A sum of squares for the Ising model in a tilted field on an open chain of five sites

Each site has a spin ½ with Pauli matrices X, Y, Z, and a string is a product of these. Enclose the lowest eigenvalue E₀ of
  H = −2Z₁Z₂ − 2Z₂Z₃ − 2Z₃Z₄ − 2Z₄Z₅ − 2X₁ − 3X₂ − 3X₃ − 3X₄ − 2X₅ − Z₁ − 2Z₂ − Z₃ − 2Z₄ − Z₅

Bounds are rounded outwards (lower ones down, upper ones up). Unless stated otherwise, percentages come from the rounded numbers as printed.

Giving each term its own lowest eigenvalue, E₀ ≥ −28. The aim is to write the energy as a constant plus squares A†A, whose means cannot be negative. H is unchanged by the site permutation (1 5)(2 4). Average the ground state over the group that this generates, and write ≃ between operators that then have equal means. Then H ≃ −4Z₁Z₂ − 4Z₂Z₃ − 4X₁ − 6X₂ − 3X₃ − 2Z₁ − 4Z₂ − Z₃. In A†A, two strings with real coefficients leave a cross term only if they commute, and a relative factor i reverses that. Take
  A₁ = 4 − 2Z₁Z₂ − 2X₁ − Z₁ + iZ₁Y₂
    A₁†A₁ = 26 − 16Z₁Z₂ − 16X₁ − 8Z₁ + 4Z₂ − 4X₂ − 4Y₁Y₂
  A₂ = 12 − 3Z₂Z₃ − 5X₂ − 3X₃ − 5Z₂ − 2Z₃ + 2iY₁ − 2iY₁Z₂
    A₂†A₂ = 224 − 52Z₂Z₃ − 120X₂ − 72X₃ − 116Z₂ − 18Z₃ + 30X₂X₃ + 20X₂Z₃ + 20Y₁Y₂ + 30Z₂X₃
  A₃ = 3X₂ − 5X₃ + 4Z₂ − 3Z₃ − 2iY₃Z₄
    A₃†A₃ = 63 − 30X₂X₃ − 18X₂Z₃ − 40Z₂X₃ − 20Z₃Z₄ − 24Z₂Z₃ + 12X₃Z₄ ≃ 63 − 30X₂X₃ − 18X₂Z₃ − 28Z₂X₃ − 44Z₂Z₃
Let W = 6A₁†A₁ + A₂†A₂ + A₃†A₃, and compare it with the energy term by term:
operator | coefficient in W | in 24H
Z₁Z₂ | 6·(−16) = −96 | −96
Z₂Z₃ | −52 − 44 = −96 | −96
X₁ | 6·(−16) = −96 | −96
X₂ | 6·(−4) − 120 = −144 | −144
X₃ | −72 | −72
Z₁ | 6·(−8) = −48 | −48
Z₂ | 6·4 − 116 = −92 | −96
Z₃ | −18 | −24
Y₁Y₂ | 6·(−4) + 20 = −4 | 0
X₂X₃ | 30 − 30 = 0 | 0
X₂Z₃ | 20 − 18 = 2 | 0
Z₂X₃ | 30 − 28 = 2 | 0
1 | 6·26 + 224 + 63 = 443 | 0
So 24H ≃ W − 443 − 4Z₂ − 6Z₃ + 4Y₁Y₂ − 2X₂Z₃ − 2Z₂X₃. As ⟨W⟩ ≥ 0 and no string's mean exceeds 1 in size, E₀ ≥ (−443 − 4 − 6 − 4 − 2 − 2)/24 = −461/24 ≥ −19.2084.

For an upper bound, take these blocks side by side (unnormalized, with Z = 1 on ↑):
  7|↑↑⟩ + 2|↑↓⟩ + 2|↓↑⟩ + |↓↓⟩ on sites 1 and 2, with ⟨X₁⟩ = ⟨X₂⟩ = 16/29, ⟨Z₁⟩ = ⟨Z₂⟩ = 24/29, ⟨Z₁Z₂⟩ = 21/29
  3|↑⟩ + |↓⟩ on site 3, with ⟨X₃⟩ = 3/5, ⟨Z₃⟩ = 4/5
  7|↑↑⟩ + 2|↑↓⟩ + 2|↓↑⟩ + |↓↓⟩ on sites 4 and 5, with ⟨X₄⟩ = ⟨X₅⟩ = 16/29, ⟨Z₄⟩ = ⟨Z₅⟩ = 24/29, ⟨Z₄Z₅⟩ = 21/29
A term's mean is the product of its parts' means in the blocks. This gives ⟨H⟩ = −2·(21/29) − 2·(24/29)·(4/5) − 2·(4/5)·(24/29) − 2·(21/29) − 2·(16/29) − 3·(16/29) − 3·(3/5) − 3·(16/29) − 2·(16/29) − 24/29 − 2·(24/29) − 4/5 − 2·(24/29) − 24/29 = −2701/145 ≤ −18.6275.

Hence −19.2084 ≤ E₀ ≤ −18.6275, a gap of 3.1% of the trial energy's depth below the spectrum's mean (at 0). Numerically (uncertified) E₀ ≈ −18.7140, so the lower bound has 85% of the slack. Of the unrounded lower bound's slack in the ground state, in shares rounded to add up, the squares in turn hold 20%, 4%, 11%, and the leftover terms 65%.